Seven quantum particles joined as a network of 14 bonds: bounds from springs

Seven distinguishable particles of mass 1 move in the three-dimensional continuum at zero total momentum. They are bonded along 12, 13, 15, 23, 24, 25, 26, 34, 36, 37, 45, 46, 56, 67, and H = Σpᵢ²/2mᵢ + Σ_bonds v(r), with ħ = 1. Bound the ground-state energy E for v = −1/r and v = r^(3/2).

Bounds are rounded outwards (lower ones down, upper ones up), and the constants in their formulas in the safe direction. Percentages come from the printed numbers.

If the kinetic energy is at least Σap², with each p conjugate to its bond, then E is at least the sum of the lowest levels e(a) of ap² + v. The naive split divides each particle's 1/2m equally among its bonds. Any springs kr²/2 on the bonds give a split that wastes nothing: if their ground state has ⟨r²⟩ = (3/2)D on a bond, then a = kD²/2 and p = Σₗ⟨rₗ·r⟩pₗ/⟨r²⟩ (optimized Hall–Post). In the tables D, a and e are rounded down in turn, and sums count each bond of a row. For k = 1 the normal modes' z = ω² solve (z³ − 14z² + 59z − 67)(z³ − 14z² + 63z − 91) = 0, and are 1.82, 3.20, 4.55, 5.59, 6.25, 6.59, so Σω = ΣD ≈ 12.70.
bonds | naive a | D | a
12 | 1/6 + 1/10 = 4/15 | 0.928239 | 0.430813
13 | 1/6 + 1/10 = 4/15 | 0.951463 | 0.452640
15 | 1/6 + 1/8 = 7/24 | 0.972489 | 0.472867
23 | 1/10 + 1/10 = 1/5 | 0.834141 | 0.347895
24 | 1/10 + 1/8 = 9/40 | 0.864132 | 0.373362
25 | 1/10 + 1/8 = 9/40 | 0.861752 | 0.371308
26 | 1/10 + 1/10 = 1/5 | 0.835611 | 0.349122
34 | 1/10 + 1/8 = 9/40 | 0.880771 | 0.387878
36 | 1/10 + 1/10 = 1/5 | 0.827910 | 0.342717
37 | 1/10 + 1/4 = 7/20 | 1.041553 | 0.542416
45 | 1/8 + 1/8 = 1/4 | 0.909573 | 0.413661
46 | 1/8 + 1/10 = 9/40 | 0.867424 | 0.376212
56 | 1/8 + 1/10 = 9/40 | 0.885254 | 0.391837
67 | 1/10 + 1/4 = 7/20 | 1.041832 | 0.542706

For v = −1/r, scaling gives e(a) = −0.25/a. The best springs obey k ∝ 1/D^(3/2), solved by iteration (0.06 s) and rounded.
bond | naive e | e at k = 1 | tuned k | D | a | e
12 | −0.9375 | −0.5803 | 0.75 | 1.0537 | 0.4163 | −0.6006
13 | −0.9375 | −0.5524 | 0.71 | 1.0976 | 0.4276 | −0.5847
15 | −0.8572 | −0.5287 | 0.68 | 1.1281 | 0.4326 | −0.5780
23 | −1.2500 | −0.7187 | 0.98 | 0.8843 | 0.3831 | −0.6526
24 | −1.1112 | −0.6696 | 0.95 | 0.9004 | 0.3850 | −0.6494
25 | −1.1112 | −0.6733 | 0.92 | 0.9210 | 0.3901 | −0.6409
26 | −1.2500 | −0.7161 | 1 | 0.8716 | 0.3798 | −0.6583
34 | −1.1112 | −0.6446 | 0.89 | 0.9424 | 0.3952 | −0.6326
36 | −1.2500 | −0.7295 | 0.95 | 0.8997 | 0.3844 | −0.6504
37 | −0.7143 | −0.4610 | 0.48 | 1.4143 | 0.4800 | −0.5209
45 | −1.0000 | −0.6044 | 0.84 | 0.9796 | 0.4030 | −0.6204
46 | −1.1112 | −0.6646 | 0.93 | 0.9153 | 0.3895 | −0.6419
56 | −1.1112 | −0.6381 | 0.87 | 0.9546 | 0.3963 | −0.6309
67 | −0.7143 | −0.4607 | 0.49 | 1.4070 | 0.4850 | −0.5155
Summing over bonds gives E ≥ −14.4668 (naive), −8.6420 (k = 1) and −8.5771 (tuned k). Parabolas α + 0.201 kr²/2 that touch v lie above it, so envelope theory gives Σα + (3/2)Σω ≤ −11.4398 + 17.0168 × √0.201, and E ≤ −3.8106. A Gaussian with variances sD has ⟨H⟩ ≤ 4.2542/s − 11.128/√s, so E ≤ −7.2770 at s = 0.585. Write it as exp(−ρ²/4s). Any function of this hyperradius ρ sees at most −0.94538∇² − 45.212/ρ in 18 dimensions, the operator that reproduces those terms, so E ≤ −7.4817.
Thus −8.5771 ≤ E ≤ −7.4817. Relative to the best upper bound, the three splits fall short by 93%, 16% and 15%, and the envelope misses by 49%. Tuning the springs closes 6% of the gap left at k = 1.

For v = r^(3/2), scaling gives e(a) ≥ 2.70809 a^(3/7). The best springs obey k ∝ 1/D^(1/4), solved by iteration (0.06 s) and rounded.
bond | naive e | e at k = 1 | tuned k | D | a | e
12 | 1.536 | 1.887685 | 0.97 | 0.941081 | 0.429532 | 1.885278
13 | 1.536 | 1.928095 | 0.96 | 0.966975 | 0.448819 | 1.921103
15 | 1.597 | 1.964561 | 0.96 | 0.988583 | 0.469102 | 1.957842
23 | 1.358 | 1.722427 | 1 | 0.839608 | 0.352470 | 1.732098
24 | 1.428 | 1.775375 | 0.99 | 0.869290 | 0.374054 | 1.776785
25 | 1.428 | 1.771183 | 0.99 | 0.868665 | 0.373516 | 1.775689
26 | 1.358 | 1.725028 | 1 | 0.839706 | 0.352553 | 1.732273
34 | 1.428 | 1.804635 | 0.98 | 0.888736 | 0.387027 | 1.802937
36 | 1.358 | 1.711393 | 1 | 0.835090 | 0.348687 | 1.724106
37 | 1.726 | 2.083557 | 0.94 | 1.069111 | 0.537209 | 2.074962
45 | 1.494 | 1.855102 | 0.98 | 0.918137 | 0.413058 | 1.853943
46 | 1.428 | 1.781171 | 0.99 | 0.873496 | 0.377682 | 1.784150
56 | 1.428 | 1.812507 | 0.98 | 0.893545 | 0.391227 | 1.811297
67 | 1.726 | 2.084035 | 0.94 | 1.068973 | 0.537070 | 2.074732
Summing over bonds gives E ≥ 20.829 (naive), 25.906754 (k = 1) and 25.907195 (tuned k). Parabolas α + 1.49 kr²/2 that touch v lie above it, so envelope theory gives Σα + (3/2)Σω ≤ 3.838 + 18.820 × √1.49, and E ≤ 26.811. A Gaussian with variances sD has ⟨H⟩ ≤ 4.70481/s + 28.2277 s^(3/4), so E ≤ 25.929 at s = 0.423. Functions of its hyperradius see at most −1.04552∇² + 3.26364 ρ^(3/2) in 18 dimensions, so E ≤ 25.924.
Thus 25.907195 ≤ E ≤ 25.924. Relative to the best upper bound, the three splits fall short by 20%, 0.067% and 0.065%, and the envelope misses by 3.4%. Tuning the springs closes 3% of the gap left at k = 1.